Two fermions and an impurity in a one-dimensional trap

Two identical fermions A of mass 2 and an atom B of mass 1 move on a continuous line, each in a harmonic trap with ħ = ω = 1. Pairs repel by gδ(x − x′), with g(AB) = 2. E is the third level of even parity of the internal motion, without the centre of mass's ½.

Bounds are rounded outwards (lower ones down, upper ones up). Gaps come from the printed numbers.

In mass-scaled coordinates this is a plane oscillator, where a pair of reduced mass μ makes a δ line of strength γ = g√μ: 2√(2/3) = 1.6330 for AB. Each ordering fills a wedge of angle φ, with cos²φ = 1 × (2/3)/2² = 1/6 (65.905°) for AAB and cos²φ = (2/3) × (2/3)/1² = 4/9 (48.190°) for ABA. Free levels are 3, 5, 5, 7, 7, 7, 9, 9, …, and hard cores on all three pairs give 1 + 360°/65.905° in AAB, so 5 ≤ E ≤ 6.463.

In the free states with (3, 1) and (1, 3) quanta along and across AA, √π V = 2 × 1.6330 × [[0.3453, −0.0791], [−0.0791, 0.5768]] ≈ [[1.128, −0.258], [−0.258, 1.884]], with eigenvalues 1.048 and 1.964, so first order estimates 5 + 1.964/√π = 6.108.

Weinstein weakens each line by letting it act on only n Hermite modes. With G their free resolvent, each negative eigenvalue of 1/γ + G(ε) is a level lifted above ε. Take ε = 5.19 and the mode exp(−x²/2), which leaves 4.69 for the motion across. On one line G = Γ(−2.095)/2Γ(−1.595) = −1.0584. Between lines √π G = Σⱼ C(2j, j) 4⁻ʲ cos²ʲφ/(2j + 1 − ε):
AB and the other AB: −1/4.19 − (2/9)/2.19 − (2/27)/0.19 + (20/729)/1.81 + (70/6561)/3.81 + …, so the whole series gives G = −0.4011.
On the normalized difference of the AB modes, 1/γ + G = 0.6124 − 1.0584 + 0.4011 ≈ −0.045. Of three free levels under 5.19, two can stay, so E ≥ 5.19. At 5.24, 0.146 lifts zero of three, too few.

Rayleigh–Ritz with polynomials in each wedge's polar coordinates gives upper bounds. Gaps are relative to the shift from 5, about 0.768.
n | trial functions | lower | upper | gap | time
1 | hard cores | 5.19 | 6.47 | 167% | 40 ms
2 | hard cores | 5.58 | 6.47 | 116% | 50 ms
4 | 36 | 5.7680 | 5.7707 | 0.35% | 60 ms
8 | 78 | 5.7680343 | 5.7680363 | 0.00026% | 80 ms
16 | 170 | 5.76803436 | 5.76803438 | 2.6×10⁻⁶% | 0.15 s
So 5.76803436 ≤ E ≤ 5.76803438.

The same methods enclose the other low levels of this symmetry.
level | free | bounds (lower at n = 8) | all cores hard
lowest | 3 | [3.401524, 3.401526] | 1 + 180°/65.905° ≈ 3.731 in AAB
second | 5 | [5.360966, 5.360970] | 3 + 180°/65.905° ≈ 5.731 in AAB
fourth | 7 | [7.307214, 7.307216] | 5 + 180°/65.905° ≈ 7.731 in AAB
fifth | 7 | [7.331742, 7.331751] | 3 + 360°/65.905° ≈ 8.462 in AAB
sixth | 7 | [7.751482, 7.751483] | 1 + 360°/48.190° ≈ 8.470 in ABA

Scaling all couplings:
g(AB) | lower at n = 16 | upper
0.2 | 5.1069760 | 5.1069761
1 | 5.4636086 | 5.4636087
4 | 6.0762975 | 6.0762976
20 | 6.3916645 | 6.3916646